Bounds on the torsion barrier of HNOH

HNOH is a chain H–N–O–H′ with dihedral angle τ (0° is cis), with z pointing from N to O and H in the yz plane on the +y side. The geometries, and the symmetries whose lowest states are wanted, are (each labelled in its own group):
τ | N–H | N–O | O–H′ | ∠HNO | ∠H′ON | state | configuration
0° | 1.04 Å | 1.35 Å | 0.97 Å | 106° | 112° | ²A″ in Cs | 5a′² 6a′² 1a″² 7a′² 2a″¹
90° | 1.04 Å | 1.38 Å | 0.97 Å | 103° | 108° | ²A in C₁ | 5a² 6a² 7a² 8a² 9a¹
180° | 1.03 Å | 1.36 Å | 0.97 Å | 101° | 104° | ²A″ in Cs | 5a′² 6a′² 1a″² 7a′² 2a″¹

At each geometry Ĥ is the Coulomb Hamiltonian of 9 electrons (8 more are frozen) in 8 orbitals: the highest occupied orbitals of restricted Hartree–Fock in cc-pVTZ, and the virtual combinations that complete the STO-3G space by largest overlap. Its rounded integrals define a finite-basis problem, not the continuum one. Bound the energy differences, in mEh, from k Lanczos steps on each Hartree–Fock (HF) determinant. Bounds are rounded outwards. Widths are taken from the printed bounds; other table entries, intermediate steps and diagnostics use unrounded values.

As exceptions, Ritz differences, bounds on differences and percentages based on them come from bounds that are already rounded. The percentage after “at least” is rounded down.

Count each spectrum from its own HF energy (−130.432 Eh at 180°), so that the first Lanczos element is a₁ = 0. Later diagonal elements are a_k, and off-diagonal ones b_k. β is the second level rounded down, proved by an untimed Cholesky factorization of the whole matrix with its lowest state lifted. Percentages are the largest uncertified weights of excitations.
τ | HF energy | states | second level | β | largest part of b₁² | b₁ | a₂ | b₂
0° | 9.10987 | 1148 | 87% 1a″ → 2a″ | 253 | 11% 5a′ 7a′ → 8a′ 10a′ | 289.65 | 1768.35 | 521.96
90° | 16.88645 | 2352 | 90% 8a → 9a | 45 | 12% 5a² → 12a² | 275.83 | 1715.16 | 460.77
180° | 0 | 1148 | 86% 1a″ → 2a″ | 249 | 8.0% 6a′² → 9a′² | 283.48 | 1728.89 | 503.91

The lowest Ritz value U is an upper bound, and Temple's U − σ²/(β − U) a lower one. Lehmann's, the best from the same moments, is the lowest level after adding the diagonal element that makes β an eigenvalue. Take k = 2. At 180°, U = 1728.89/2 − √(1728.89²/4 + 283.48²) ≈ −45.29, with the residual σ = 503.91×45.29/√(283.48² + 45.29²) = 79.50, so Temple gives −45.29 − 79.50²/294.29 ≈ −66.8. Lehmann's extra element is 249 + 503.91²/(1728.89 − 249 + 283.48²/249) = 389.9, which gives −65.1. At 90°, U = 1715.16/2 − √(1715.16²/4 + 275.83²) ≈ −43.27, with the residual σ = 460.77×43.27/√(275.83² + 43.27²) = 71.41, so Temple gives −43.27 − 71.41²/88.27 ≈ −101.1. Lehmann's extra element is 45 + 460.77²/(1715.16 − 45 + 275.83²/45) = 108.2, which gives −97.5.

To enclose the difference between 90° and 180° (uncertified, 20.42), start from that of the HF energies, add a bound on the first one's correlation energy, and subtract the opposite bound on the second's. The correlation energies shown use Lehmann's bound:
k | ms | correlation, 180° | correlation, 90° | Ritz difference (no bound) | Temple | Lehmann | width/difference
1 | 5 | [−322.8, 0] | [−1690.7, 0] | 16.9 | [−1673.9, 339.7] | [−1673.9, 339.7] | 99
2 | 9 | [−65.1, −45.2] | [−97.5, −43.2] | 18.9 | [−39.1, 40.5] | [−35.5, 38.8] | 3.6
3 | 13 | [−52.7, −48.0] | [−56.7, −45.5] | 19.39 | [4.9, 25.8] | [8.1, 24.1] | 0.78
4 | 15 | [−51.0, −49.1] | [−50.5, −46.2] | 19.79 | [12.4, 23.7] | [15.4, 21.7] | 0.31
6 | 20 | [−50.37, −50.00] | [−47.62, −46.62] | 20.27 | [18.17, 21.62] | [19.26, 20.64] | 0.068
8 | 25 | [−50.287, −50.221] | [−46.93, −46.71] | 20.40 | [19.957, 20.688] | [20.177, 20.464] | 0.014
10 | 29 | [−50.281, −50.274] | [−46.791, −46.740] | 20.42 | [20.309, 20.457] | [20.369, 20.428] | 0.0029

Against the uncertified −50.28 and −46.75, the printed upper bounds at k = 4 are off by 1.18 and 0.55, which cancel to 0.63 in their difference. In the enclosure they add, along with Lehmann's 0.72 and 3.75, to 6.2 before its own rounding. The first row to prove that 90° lies above 180° is k = 3. Correlation within this space raises the difference by at least 20%.

τ | largest weights (uncertified) | correlation, k = 10 | above 180° | kJ/mol | CCSD(T), kJ/mol
0° | 96% ROHF | [−51.428, −51.419] | [7.955, 7.972] | [20.88, 20.94] | 24.4
90° | 97% ROHF | [−46.791, −46.740] | [20.369, 20.428] | [53.47, 53.64] | 62.1
180° | 96% ROHF | [−50.281, −50.274] | 0 | 0 | 0

No other symmetry of the same spin in this space falls below these bounds. So in this model any path from 180° through the 90° geometry climbs at least 53.47 kJ/mol; other paths are not bounded. The last column, uncertified, correlates the valence electrons in all of cc-pVTZ. It puts 90° 16% above the middle of its interval, an effect of the small space that the bounds do not cover.